Boundary terms in a cluster bound for the two-orbital Kanamori model on the chain at n = 2

Spin-½ electrons move on an infinite one-dimensional lattice. Each site i also has a second orbital, labelled i′. The bonds are j–(j+1). Each site has two bonds.

  H = Σ_bonds [−t T_ij − t′ T_i′j′] + Σ_sites [(U/2) q_i² + (U₂/2) q_i′² + ε′ q_i′ + U′ q_i q_i′ − J_H(2 S_i·S_i′ + (1/2) q_i q_i′ − P_ii′)],

with T_ij = Σ_σ (c†_iσ c_jσ + h.c.), q_i = n_i − 1, S_i the spin at i and P_ij = c†_i↑ c†_i↓ c_j↓ c_j↑ + h.c. Here t = 1, t′ = 0.5, U = 6, U₂ = 6, ε′ = 1, U′ = 3 and J_H = 1.5. There are n = 2 electrons per site, and e is the ground-state energy per site.

Take 3 consecutive sites, numbered 1 to 3. Which equalities between the means of equivalent operators raise its lower bound on e most, starting from equal weights?

Bounds are rounded outwards (lower ones down, upper ones up). Gaps and percentages come from the printed numbers.

Averaging a ground state over the lattice's symmetries keeps its energy and gives equivalent terms equal means. So if a cluster operator h has the same total coefficient, for each type of term, as one cell of H − μ Σ (q_i + q_i′), then e = ⟨h⟩, which is at least the lowest level λ of h over all sectors of particle number and Sᶻ. Each bound has its own best μ, and a cluster's means refer to a mixture of the lowest states of h with the right density. The cluster has the bonds 12 23. Equal weights give
  h = −0.5(T_12 + T_23) − 0.25(T_1′2′ + T_2′3′) + (q_1² + q_1′² + q_2² + q_2′² + q_3² + q_3′²) + 0.75(q_1 q_1′ + q_2 q_2′ + q_3 q_3′) − (S_1·S_1′ + S_2·S_2′ + S_3·S_3′) + 0.5(P_11′ + P_22′ + P_33′) + (1/3)(q_1′ + q_2′ + q_3′) − μ[(1/3)(q_1 + q_1′ + q_2 + q_2′ + q_3 + q_3′)],
and e ≥ −1.3468 at μ ≈ 0.00. The largest sector has 400 states. Some of the means that should agree are (uncertified)
  q_1² 0.082, q_2² 0.151;
  q_1′² 0.028, q_2′² 0.055;
  S_1·S_1′ 0.219, S_2·S_2′ 0.192.

Upper bounds come from trial states. Uncorrelated sites, filled at random so as to minimize just the on-site terms, have energy −0.75. A Hartree–Fock state in a doubled cell (local spins up to 0.49 per orbital, hardly any net spin) gives e ≤ −1.0773. Matrix-product states of bond dimension 16, 40 and 100 give e ≤ −1.1260, −1.1368 and −1.1384. A gap is the distance from a lower bound to −1.1384, relative to the energy −0.75 + 1.1384 = 0.3884 gained over the uncorrelated sites.

If operators F and G are equivalent in the lattice, a multiple of F − G may be added to h, and the best one forces ⟨F⟩ = ⟨G⟩. Below, operators are averaged over the permutations generated by (1 3). We write X_ij = Σ_σ (c†_iσ c_jσ + h.c.)(n_i,−σ − ½). For the five types of operator whose means disagree most, among simple ones on up to three orbitals, imposing just the most violated relation gives
  q_2² − q_1², with mean 0.069: e ≥ −1.2573;
  S_1′·S_2 − S_1·S_2′, with mean 0.051: e ≥ −1.3399;
  q_2² T_1′2′ − q_1² T_1′2′, with mean 0.036: e ≥ −1.3320;
  q_1² S_1′·S_2 − q_2² S_1·S_2′, with mean 0.027: e ≥ −1.2995;
  S_1·S_1′ − S_2·S_2′, with mean 0.027: e ≥ −1.3084.
Each step below makes such trials and keeps the best, reoptimizing all coefficients.
step | F | G | ⟨F⟩, ⟨G⟩ before | both after | lower bound | its rise as a share of the starting gap
1 | q_2² | q_1² | 0.151, 0.082 | 0.101 | −1.2573 | 43%
2 | S_1·S_1′ | S_2·S_2′ | 0.215, 0.199 | 0.211 | −1.2398 | 8.4%
3 | q_1² S_1′·S_2 | q_2² S_1·S_2′ | 0.00003, −0.017 | −0.007 | −1.2304 | 4.5%
4 | q_1′² S_1·S_2 | q_2′² S_1·S_2 | −0.010, −0.018 | −0.014 | −1.2171 | 6.4%
5 | q_2 q_2′ | q_1 q_1′ | −0.003, −0.013 | −0.004 | −1.2153 | 0.9%
6 | q_2′² | q_1′² | 0.039, 0.028 | 0.033 | −1.2072 | 3.9%
7 | q_2′ | q_1′ | −0.0002, −0.010 | −0.005 | −1.2064 | 0.4%
8 | X_1′2′ | X_2′1′ | 0.011, −0.015 | −0.0003 | −1.2049 | 0.7%
9 | q_1² S_1′·S_2′ | q_2² S_1′·S_2′ | −0.037, −0.043 | −0.042 | −1.2017 | 1.5%
10 | S_1′·S_2 | S_1·S_2′ | −0.278, −0.292 | −0.283 | −1.2014 | 0.1%
11 | q_2² T_1′2′ | q_1² T_1′2′ | 0.057, 0.052 | 0.054 | −1.2011 | 0.1%
12 | q_2 T_1′2′ | q_1 T_1′2′ | 0.003, −0.002 | 0.001 | −1.2010 | 0.05%

At step 2 the largest mismatch, 0.033 between S_1′·S_2 and S_1·S_2′, would have gained 0.0029, against 0.0175 for the one kept. Steps 3, 4, 8, 9, 10, 11 and 12 bring in operators that h did not contain. Rounded to three decimals, the final certificate, at μ = −0.021, adds to h
  1.102(q_2² − q_1²) + 1.578(S_1·S_1′ − S_2·S_2′) + 1.139(q_1² S_1′·S_2 − q_2² S_1·S_2′) + 0.572(q_1′² S_1·S_2 − q_2′² S_1·S_2) + 1.37(q_2 q_2′ − q_1 q_1′) + 1.582(q_2′² − q_1′²) + 0.602(q_2′ − q_1′) + 0.142(X_1′2′ − X_2′1′) + 0.906(q_1² S_1′·S_2′ − q_2² S_1′·S_2′) + 0.045(S_1′·S_2 − S_1·S_2′) + 0.117(q_2² T_1′2′ − q_1² T_1′2′) + 0.03(q_2 T_1′2′ − q_1 T_1′2′).
With 0, 1, 2, … electrons the lowest levels are about 7.21, 2.86, 0.42, −0.47, −1.10, −1.201, −1.201, −1.201, −1.07, −0.27, 0.63, 3.62, 9.29. The proved minimum gives e ≥ −1.2010.

Optimizing the weights of H's terms imposes 7 relations and gives −1.2127. Whole families (on any orbitals, primed or not), with Y_ij = Σ_σ (c†_iσ c_jσ + h.c.)(n_i,−σ − n_j,−σ)², S_ij = ½ c†_i σ c_j + h.c. (σ being the Pauli matrices) and R_kij = c†_k↑ c†_k↓ (c_i↓ c_j↑ + c_j↓ c_i↑) + h.c., add to that:
family | more relations | lower bound | share of that gap closed
+ q_k² S_i·S_j | 6 | −1.2032 | 13%
+ S_i·S_j | 1 | −1.2086 | 5.5%
+ q_i q_j² | 6 | −1.2118 | 1.2%
+ X_ij | 6 | −1.2118 | 1.2%
+ q_k S_i·S_j | 6 | −1.2119 | 1.1%
+ S_k·S_ij | 6 | −1.2120 | 0.9%
+ q_i² q_j² | 2 | −1.2123 | 0.5%
+ q_k² T_ij | 6 | −1.2125 | 0.3%
+ the families on up to two orbitals together | 21 | −1.2077 | 6.7%
+ the families on up to three orbitals together | 59 | −1.1993 | 18%
The single families' largest mismatches at the optimized weights are q_1² S_1′·S_2 −0.003 against q_2² S_1·S_2′ −0.015; S_1′·S_2 −0.263 against S_1·S_2′ −0.325; q_1′ q_2′² 0.001 against q_2′ q_1′² −0.002; X_1′2′ 0.008 against X_2′1′ −0.010; q_2′ S_1·S_1′ −0.0003 against q_1′ S_2·S_2′ −0.001; S_2·S_1′2′ 0.004 against S_1·S_1′2′ −0.004; q_1² q_1′² 0.008 against q_2² q_2′² 0.006; q_2′² T_12 0.030 against q_1′² T_12 0.028.
The families q_k T_ij, q_k q_i q_j, R_kij, T_ij, q_i q_j, P_ij and Y_ij, with 20 relations in all, gain next to nothing alone and have no row. The last row took 4 s from a warm start, and the twelve chosen relations reach 99% of its gain over their starting point.

The gap 0.0609 of the best bound splits among the terms of H by the difference of their uncertified means:
term | coefficient per site | mean in the bound | in the best trial state | part of the gap
q_i² | 3 | 0.09508 | 0.07422 | −0.0626
q_i′² | 3 | 0.03113 | 0.02314 | −0.0240
q_i q_i′ | 2.25 | −0.00343 | −0.00140 | 0.0046
S_i·S_i′ | −3 | 0.21468 | 0.22392 | −0.0277
P_ii′ | 1.5 | −0.00247 | −0.00094 | 0.0023
q_i′ | 1 | −0.00023 | −0.00006 | 0.0002
T_ij | −1 | 0.71779 | 0.58811 | 0.1297
T_i′j′ | −0.5 | 0.40883 | 0.33211 | 0.0384

Result: −1.1993 ≤ e ≤ −1.1384, a gap of 16%. The lower bound comes from adding the families on up to three orbitals together, by a separate certificate that is not shown. The best mean-field energy found, −1.0773, is too high by 0.0611 to 0.1220.